Frustrating spins 1 on a polyhedron of 5 triangles, 2 quadrilaterals and 1 pentagon

All 8 sites have spin s = 1. H = Σ J Sᵢ·Sⱼ over 14 bonds:
J = 1 on 1–2, 1–5, 1–7, 2–3, 3–4, 3–5, 5–6, 6–7, 6–8
J = x on 2–4, 4–5, 4–8, 5–8, 7–8
As x rises from 0, bound the first point x* at which the ground state's total spin changes.

Bounds are rounded outwards (lower ones down, upper ones up), and the intercepts and slopes of the states' lines are rounded up. Percentages come from the printed bounds.

Write H = A + xB. For x ≤ 0, Lieb–Mattis applies to the sublattices {1,3,6} and {2,4,5,7,8}, of spins 3×1 = 3 and 5×1 = 5, so S = 2. Let E be the lowest energy with S = 2, and F that of the other 8 sectors. Certified diagonalization (<0.1 s) gives, at x = 0:
S | multiplets | energy ≥ | slope ⟨B⟩ ≤
0 | 91 | −10.354 | −0.760
1 | 232 | −11.062 | 1.171
2 | 280 | −11.671 | 4.491
3 | 238 | −9.869 | 4.438
4 | 154 | −7.465 | 4.345
5 | 76 | −4.436 | 4.279
The 3 sectors left out have energy ≥ −0.735.

Split B into solvable pieces, with S(…) summing spins:
  0.5 S₄·S(2,5,8) ≥ −0.5×1×(3 + 1) = −2; likewise S₈·S(4,5,7)
  0.5 S₄·S(2,5) ≥ −0.5×1×(2 + 1) = −1.5; likewise S₈·S(5,7)
Pairs in several pieces get their full J: 2×0.5 = 1 on 2–4, 4–5, 4–8 (and pairs equivalent by symmetry). So B ≥ −2×2 − 2×1.5 = −7. By Weyl, F ≥ −11.062 − 7x while E's state at x = 0 gives E ≤ −11.67 + 4.491x, so x* ≥ 0.608/11.491 ≥ 0.0529.

E and F are concave, so they lie above their chords and below their states' lines ⟨A⟩ + x⟨B⟩. The spin holds while one of E's lines is under F's chords, and has changed once one of F's lines is under E's chords. A coarse scan first finds the spin changed at x = 0.5, so start there.
x = 0.5: E ≥ −9.677 with line −11.007 + 2.662x, and F ≥ −11.194 (S = 0) with line −10.068 − 2.249x.
  −11.67 + 4.491x minus F's chord is −0.608 at 0 and 1.7695 at 0.5, so x* ≥ 0.5×0.608/2.3775 ≥ 0.127.
  S = 1's line from x = 0, −11.061 + 1.171x, minus E's chord is 0.61 at 0 and −0.7985 at 0.5, so x* ≤ 0.5×0.61/1.4085 ≤ 0.217.
x = 0.15: E ≥ −11.009 with line −11.656 + 4.315x, and F ≥ −10.92 (S = 1) with line −11.032 + 0.751x.
  [0, 0.15] is safe: at worst, at 0.15, −11.008 < −10.920.
  −11.656 + 4.315x minus F's chord is −0.08875 at 0.15 and 1.6955 at 0.5, so x* ≥ 0.15 + 0.35×0.08875/1.78425 ≥ 0.167.
  −11.032 + 0.751x minus E's chord is 0.08965 at 0.15 and −0.9795 at 0.5, so x* ≤ 0.15 + 0.35×0.08965/1.06915 ≤ 0.180.
x = 0.185: E ≥ −10.859 with line −11.6466 + 4.2581x, and F ≥ −10.895 (S = 1) with line −11.02 + 0.676x.
  −11.6466 + 4.2581x minus F's chord is −0.087885 at 0.15 and 0.0361485 at 0.185, so x* ≥ 0.15 + 0.035×0.087885/0.1240335 ≥ 0.1747.
  −11.02 + 0.676x minus E's chord is 0.0904 at 0.15 and −0.03594 at 0.185, so x* ≤ 0.15 + 0.035×0.0904/0.12634 ≤ 0.1751.

So 0.1747 ≤ x* ≤ 0.1751. The width is 0.23% of the lower end, and Weyl's bound reached 30% of that end. To first order in x, S = 1 would cross at (−11.062 + 11.671)/(4.491 − 1.171) ≈ 0.183. Classical spins start to cant near 0.162. Further diagonalization finds a ground state with S = 1 at x = 0.176; S = 0 at x = 0.5 and 1; S = 1 at x = 1.5 and 2; S = 2 at x = 3, 5 and 10.